Temple and Schur bounds for Cu₃Ni₂ as a strip of 3 edge-sharing triangles

Sites 1, 3, 5 are Cu²⁺ (s = 1/2); sites 2, 4 are Ni²⁺ (s = 1). H = Σ J Sᵢ·Sⱼ over 7 bonds (model values, cm⁻¹):
J = 70 on 4–5
J = 60 on 1–2, 2–3, 3–4
J = 40 on 1–3, 3–5
J = 6 on 2–4
Bound E(S), the lowest energy of total spin S, and find the ground state's spin.

Bounds are rounded outwards (lower ones down, upper ones up), and the squared elements w and the terms of Schur's sum are rounded up. Errors and differences come from the printed numbers.

With S(…) summing spins, H is H₀ = 60 S₁·S₂ + 70 S₄·S₅ + 60 S(1,2,4,5)·S₃ plus V = −20 S₁·S₃ + 6 S₂·S₄ − 20 S₃·S₅. If S(1,2), S(4,5) and S(1,2,4,5) have spins a, b and c, H₀ has Kambe's levels ε = 30 a(a+1) + 35 b(b+1) − 30 c(c+1) + 30 S(S+1) − 201.25. Piece by piece,
  −20 S₁·S₃ ≥ −20×(1/2)×(1/2) = −5
  6 S₂·S₄ ≥ −6×1×(1 + 1) = −12
  −20 S₃·S₅ ≥ −20×(1/2)×(1/2) = −5
So V ≥ −5 − 12 − 5 = −22.

By Weyl, a sector's nth level is at least its nth ε − 22; ρ is this bound for n = 2. Its first Kambe state has ⟨H⟩ = η ≥ E, where each bond of V adds J × projection factors × the dot product of the groups it joins. V's squared elements w to other states follow from 6j symbols, and only nonzero ones are listed. Temple gives E ≥ η − Σw/(ρ − η) if η < ρ. The Schur complement gives E ≥ L if L < ρ and Σ w/(ε − 22 − L) ≤ η − L.

S = 1/2, 6 multiplets: (a, b, c) = (1/2, 1/2, 1) at ε = −190, (1/2, 1/2, 0) at −130, (3/2, 1/2, 1) at −100, (1/2, 3/2, 1) at −85, …
  η = −190 − 20×(−1/6)×(−1) + 6×(4/3)×(4/3)×(1/4) − 20×(−1/6)×(−1) = −194, and ρ = −152.
  To (3/2, 1/2, 1) at −100: w = (−3×20 + 8×6)²×1/162 < 0.8889
  To (1/2, 3/2, 1) at −85: w = (8×6 − 3×20)²×1/162 < 0.8889
  To (3/2, 3/2, 1) at 5: w = 6²×10/81 < 4.445
  Temple: E ≥ −194 − 6.2228/42 ≥ −194.1482.
  Schur: L = −194.0477 works, as 0.8889/72.0477 + 0.8889/87.0477 + 4.445/177.0477 ≤ 0.01234 + 0.01022 + 0.02511 = 0.04767 ≤ 0.0477.

S = 3/2, 7 multiplets: (a, b, c) = (3/2, 1/2, 2) at ε = −130, (1/2, 3/2, 2) at −115, (1/2, 1/2, 1) at −100, (3/2, 3/2, 2) at −25, …
  η = −130 − 20×(1/4)×(−3/2) + 6×(2/3)×(4/3)×(3/4) − 20×(−1/12)×(−3/2) = −121, and ρ = −137.
  To (1/2, 3/2, 2) at −115: w = 6²×1/9 = 4
  To (1/2, 1/2, 1) at −100: w = 20²×5/24 < 83.34
  To (3/2, 3/2, 2) at −25: w = (8×6 − 3×20)²×1/144 = 1
  To (3/2, 1/2, 1) at −10: w = (−20 − 20)²×5/192 < 41.67
  To (3/2, 3/2, 1) at 95: w = 20²×1/48 < 8.334
  Temple fails, as η ≥ ρ.
  Schur: L = −137.3804 works, as 4/0.3804 + 83.34/15.3804 + 1/90.3804 + 41.67/105.3804 + 8.334/210.3804 ≤ 10.51525 + 5.41859 + 0.01107 + 0.39543 + 0.03962 = 16.37996 ≤ 16.3804.

Diagonalization certifies −194.037900 ≤ E(1/2) ≤ −194.037899. Errors from that upper end, relative to η − E ≈ −194 + 194.037899 = 0.037899, with Schur and Ritz keeping the lowest Kambe states exactly:
  Weyl: ≥ −212 (47395%)
  Temple: ≥ −194.1482 (291%)
  1 state: ≥ −194.0477 (26%), ≤ −194 (100%)
  2 states: ≥ −194.0477 (26%), ≤ −194.0000 (100%)
  3 states: ≥ −194.0437 (15%), ≤ −194.0092 (76%)
  5 states: ≥ −194.037900 (<0.01%), ≤ −194.037899 (<0.01%)
Second-order perturbation theory, −194 − 0.8889/90 − 0.8889/105 − 4.445/195 ≈ −194.0411, is too low by 8.4% of η − E.

For other spins Weyl gives E(5/2) ≥ −77 from (3/2, 3/2, 3), E(7/2) ≥ 133 from (3/2, 3/2, 3). So S = 1/2 is lowest, by between −137.3804 + 194.037899 = 56.657499 and −121 + 194.0379 = 73.0379 cm⁻¹.